Delsarte–Yudin bounds for 11 axes on ℝP² with the double-Gaussian potential exp(−6r²) − 0.5 exp(−18r²)

N = 11 undirected axes in ℝ³ act as classical particles. Two at an angle θ have the distance r = sin θ. The energy E sums exp(−6r²) − 0.5 exp(−18r²) over all 55 pairs, and E₀ is its minimum. Particles may coincide.

Bounds, including those on the energy's second difference in N, are rounded outwards (lower ones down, upper ones up). Gaps and the slack on the trial come from the printed bounds, and shares of the slack are rounded so that they add up.

Write exp(−6r²) − 0.5 exp(−18r²) as f(t), with t = cos²θ. The zonal polynomials of ℝP² are P₁ = (3t − 1)/2, P₂ = (35t² − 30t + 3)/8, P₃ = (231t³ − 315t² + 105t − 5)/16, P₄ = (6435t⁴ − 12012t³ + 6930t² − 1260t + 35)/128, P₅ = (46189t⁵ − 109395t⁴ + 90090t³ − 30030t² + 3465t − 63)/256, … By the addition theorem, each structure factor S_k = 1 + (2/11) Σ_pairs P_k(t) is a sum of squares. For h = Σ c_k P_k,
E = 60.5 c₀ − 5.5 h(1) + Σ_pairs (f − h) + 5.5 Σ_(k≥1) c_k S_k,
so E₀ ≥ 60.5 c₀ − 5.5 h(1) if h ≤ f and c₁, c₂, … ≥ 0. Numerically f = 0.0792 + 0.267 P₁ + 0.208 P₂ + 0.0704 P₃ − 0.0151 P₄ − 0.0387 P₅ − 0.0325 P₆ + … The negative P₄ term rules out h = f.

Linear programs find h, and interval arithmetic proves h ≤ f. The dual optimum (uncertified) gives a particle w partners at each contact point t, and its first negative S_k shows the least degree worth trying next.
degree | t (w) with w ≥ 0.01 | f(t) | lower bound | next S_k ≤ −0.002 (k ≤ 30) | seconds
1 | 0.267 (10) | 0.012 | 0.675 | S₂ = −2.1 | 0.04
2 | 0 (4.1), 0.45 (5.9) | 0.002, 0.037 | 1.256 | S₃ = −0.45 | 0.04
3 | 0.036 (4.8), 0.478 (5.2) | 0.003, 0.044 | 1.3345 | S₆ = −1.2 | 0.04
6 | 0 (2.7), 0.104 (2.3), 0.484 (5) | 0.002, 0.005, 0.045 | 1.3419 | – | 0.06

The best of 300 descents has, numerically, the point group D5d, 3 kinds of site (5 + 5 + 1) and the Delaunay coordinations 5 (×6), 6 (×5). Its pairs lie at t = 0.005 (×5), 0.006 (×10), 0.040 (×5), 0.114 (×5), 0.315 (×5), 0.417 (×5), 0.487 (×5), 0.501 (×10), 0.541 (×5), where f = 0.002557, 0.002567, 0.003160, 0.004899, 0.01642, 0.03017, 0.04597, 0.05010, 0.06372 (at the unrounded t). Its S_k start 0.00018, 0.00064, 0.031, 2.7, 0.98, 0.18. Its verified energy gives 1.3419 ≤ E₀ ≤ 1.3613. Relative to the upper bound, the gap is 50% at degree 1, 7.7% at 2, 2.0% at 3 and 1.4% at 6.

A short certificate is exactly
h = 0.06107 + 0.1948 P₁ + 0.1335 P₂ + 0.0371 P₃ + 0.0015 P₆,
with h ≤ f proved on 12 subintervals. It has h(1) = 0.42797 against f(1) = 0.5, so E₀ ≥ 1.3409. Its slack on the trial is 0.0204. From unrounded values, the S_k supply 41.2% of that, including S₂ (2.3%), S₃ (30.7%) and S₆ (7.2%). The table shares out the rest, assigning the trial's pairs to the nearest local minimum of f − h.
t | P₁, P₂, P₃, P₆ | f | h | pairs | share of slack
0 | −0.5, 0.375, −0.313, 0.226 | 0.00248 | 0.00248 | 20 | 4.5%
0.105 | −0.343, 0.029, 0.176, −0.128 | 0.00465 | 0.00463 | 5 | 0.6%
0.484 | 0.226, −0.415, −0.111, −0.261 | 0.04518 | 0.04516 | 30 | 53.7%
1 | 1, 1, 1, 1 | 0.50000 | 0.42797 | 0 | 0%

The same h gives E₀ ≥ 0.030535N² − 0.213985N for every N.
N | lower | upper
9 | 0.547 | 0.699
10 | 0.9136 | 0.9676
11 | 1.3409 | 1.3613
12 | 1.8292 | 1.8930
13 | 2.378 | 2.485
With the best bounds for 11, this puts E₀(12) − 2E₀(11) + E₀(10) between 0.02 and 0.18.